Mean-field theory and entanglement in the XY model on a triangle with three tails

Each site has a spin ½ with Pauli matrices X, Y, Z, and a string is a product of these. Is the lowest energy of a product of single-site states also a lower bound on the lowest eigenvalue E₀?
  (a) H = −2X₁X₂ − 2X₁X₃ − 2X₁X₄ − 2X₂X₃ − 2X₂X₅ − 2X₃X₆ − Y₁Y₂ − Y₁Y₃ − Y₁Y₄ − Y₂Y₃ − Y₂Y₅ − Y₃Y₆
  (b) H = X₁X₂ + X₁X₃ + 3X₁X₄ + X₂X₃ + 3X₂X₅ + 3X₃X₆ + 2Y₁Y₂ + 2Y₁Y₃ + 2Y₁Y₄ + 2Y₂Y₃ + 2Y₂Y₅ + 2Y₃Y₆

Bounds are rounded outwards (lower ones down, upper ones up). Percentages come from the rounded numbers as printed.

(a) Such a product, with Bloch vectors (xᵢ, yᵢ, zᵢ), has the energy E = −2x₁x₂ − 2x₁x₃ − 2x₁x₄ − 2x₂x₃ − 2x₂x₅ − 2x₃x₆ − y₁y₂ − y₁y₃ − y₁y₄ − y₂y₃ − y₂y₅ − y₃y₆. Each vector has length at most 1, so with one Lagrange multiplier for each site,
  L = 6(x₁² + y₁²) + 6(x₂² + y₂²) + 6(x₃² + y₃²) + 2(x₄² + y₄²) + 2(x₅² + y₅²) + 2(x₆² + y₆²) ≤ 24,
and completing the squares gives
  2E + L = 2(−x₁ + x₄)² + 2(−x₂ + x₅)² + 2(−x₃ + x₆)² + (1/2)(−y₁ + 2y₄)² + (1/2)(−y₂ + 2y₅)² + (1/2)(−y₃ + 2y₆)² + (2x₁ − x₂ − x₃)² + 3(x₂ − x₃)² + (1/22)(11y₁ − 2y₂ − 2y₃)² + (13/198)(9y₂ − 2y₃)² + (91/18)y₃².
So every product of single-site states, and every mixture of them, has E ≥ −12.

Now allow entanglement, and take these blocks side by side (unnormalized, with Z = 1 on ↑):
  3|↑↑⟩ − 4|↑↓⟩ − 4|↓↑⟩ + 3|↓↓⟩ on sites 1 and 4, with ⟨X₁⟩ = −24/25, ⟨Y₁⟩ = 0, ⟨X₁X₄⟩ = 1, ⟨Y₁Y₄⟩ = 7/25
  3|↑↑⟩ − 4|↑↓⟩ − 4|↓↑⟩ + 3|↓↓⟩ on sites 2 and 5, with ⟨X₂⟩ = −24/25, ⟨Y₂⟩ = 0, ⟨X₂X₅⟩ = 1, ⟨Y₂Y₅⟩ = 7/25
  3|↑↑⟩ − 4|↑↓⟩ − 4|↓↑⟩ + 3|↓↓⟩ on sites 3 and 6, with ⟨X₃⟩ = −24/25, ⟨Y₃⟩ = 0, ⟨X₃X₆⟩ = 1, ⟨Y₃Y₆⟩ = 7/25
A term's mean is the product of its parts' means in the blocks. This gives ⟨H⟩ = −2·(−24/25)·(−24/25) − 2·(−24/25)·(−24/25) − 2 − 2·(−24/25)·(−24/25) − 2 − 2 − 7/25 − 7/25 − 7/25 = −12.3696. That is 3.1% deeper than the bound on products. So mean-field theory gives no lower bound, and every ground state is entangled.

On any set of mutually anticommuting strings P, Σ⟨P⟩² ≤ 1, because the operator Σ⟨P⟩P has the mean Σ⟨P⟩² and squares to that same number. These inequalities can be added with weights. The weighted sets
  1 × {X₁X₄, Y₁Y₂}
  1 × {X₁X₂, Y₁Y₄}
  1 × {X₂X₅, Y₂Y₃}
  1 × {X₂X₃, Y₂Y₅}
  1 × {X₃X₆, Y₁Y₃}
  1 × {X₁X₃, Y₃Y₆}
add up to ⟨X₁X₂⟩² + ⟨X₁X₃⟩² + ⟨X₁X₄⟩² + ⟨X₂X₃⟩² + ⟨X₂X₅⟩² + ⟨X₃X₆⟩² + ⟨Y₁Y₂⟩² + ⟨Y₁Y₃⟩² + ⟨Y₁Y₄⟩² + ⟨Y₂Y₃⟩² + ⟨Y₂Y₅⟩² + ⟨Y₃Y₆⟩² ≤ 6. By Cauchy–Schwarz, with each squared coupling divided by its coefficient in that sum,
  ⟨H⟩² ≤ 6·(4 + 4 + 4 + 4 + 4 + 4 + 1 + 1 + 1 + 1 + 1 + 1) = 180,
so all states have ⟨H⟩ ≥ −6√5 ≥ −13.4165.

Hence −13.4165 ≤ E₀ ≤ −12.3696, a gap of 8.5% of the trial energy's depth below the spectrum's mean (at 0). Numerically (uncertified) E₀ ≈ −12.7027, so the lower bound has 68% of the slack.

(b) Here E = x₁x₂ + x₁x₃ + 3x₁x₄ + x₂x₃ + 3x₂x₅ + 3x₃x₆ + 2y₁y₂ + 2y₁y₃ + 2y₁y₄ + 2y₂y₃ + 2y₂y₅ + 2y₃y₆. With
  L = 4(x₁² + y₁²) + 4(x₂² + y₂²) + 4(x₃² + y₃²) + 3(x₄² + y₄²) + 3(x₅² + y₅²) + 3(x₆² + y₆²) ≤ 21,
we have
  2E + L = 3(x₁ + x₄)² + 3(x₂ + x₅)² + 3(x₃ + x₆)² + (1/3)(2y₁ + 3y₄)² + (1/3)(2y₂ + 3y₅)² + (1/3)(2y₃ + 3y₆)² + (x₁ + x₂ + x₃)² + (1/6)(4y₁ + 3y₂ + 3y₃)² + (1/42)(7y₂ + 3y₃)² + (20/21)y₃².
So every product of single-site states has E ≥ −21/2 = −10.5.

Now allow entanglement, and start from the state with X₁X₄ = Y₁Y₄ = X₂X₅ = Y₂Y₅ = X₃X₆ = Y₃Y₆ = −1. With c = cos θ and s = sin θ, U = exp(iθG/2) has U†PU = cP + i·sPG if P anticommutes with G. Apply U in turn for
  G = Y₁Z₃X₆, c₁ = 24/25, s₁ = −7/25
  G = Y₂Z₃X₆, c₂ = 24/25, s₂ = −7/25
Only products of the fixed strings have nonzero means in the starting state, so ⟨X₁X₂⟩ = ⟨X₁X₃⟩ = ⟨X₂X₃⟩ = ⟨Y₁Y₂⟩ = 0, ⟨X₁X₄⟩ = −c₁ = −24/25, ⟨X₂X₅⟩ = −c₂ = −24/25, ⟨X₃X₆⟩ = −c₁c₂ = −576/625, ⟨Y₁Y₃⟩ = s₁c₂ = −168/625, ⟨Y₁Y₄⟩ = ⟨Y₂Y₅⟩ = ⟨Y₃Y₆⟩ = −1, ⟨Y₂Y₃⟩ = c₁s₂ = −168/625. This gives ⟨H⟩ = 3·(−24/25) + 3·(−24/25) + 3·(−576/625) + 2·(−168/625) + 2·(−1) + 2·(−168/625) + 2·(−1) + 2·(−1) = −78/5 = −15.6. That is 49% deeper than the bound on products, so the ground state is entangled.

The weighted sets
  3 × {X₁X₄, Y₁Y₂}
  2 × {X₁X₂, Y₁Y₄}
  3 × {X₂X₅, Y₂Y₃}
  2 × {X₂X₃, Y₂Y₅}
  3 × {X₃X₆, Y₁Y₃}
  2 × {X₁X₃, Y₃Y₆}
add up to 2⟨X₁X₂⟩² + 2⟨X₁X₃⟩² + 3⟨X₁X₄⟩² + 2⟨X₂X₃⟩² + 3⟨X₂X₅⟩² + 3⟨X₃X₆⟩² + 3⟨Y₁Y₂⟩² + 3⟨Y₁Y₃⟩² + 2⟨Y₁Y₄⟩² + 3⟨Y₂Y₃⟩² + 2⟨Y₂Y₅⟩² + 2⟨Y₃Y₆⟩² ≤ 15. By Cauchy–Schwarz,
  ⟨H⟩² ≤ 15·(1/2 + 1/2 + 9/3 + 1/2 + 9/3 + 9/3 + 4/3 + 4/3 + 4/2 + 4/3 + 4/2 + 4/2) = 615/2,
so all states have ⟨H⟩ ≥ −√1230/2 ≥ −17.5357.

Hence −17.5357 ≤ E₀ ≤ −15.6, a gap of 12% of the trial energy's depth below the spectrum's mean (at 0). Numerically E₀ ≈ −15.9929, so the lower bound has 80% of the slack.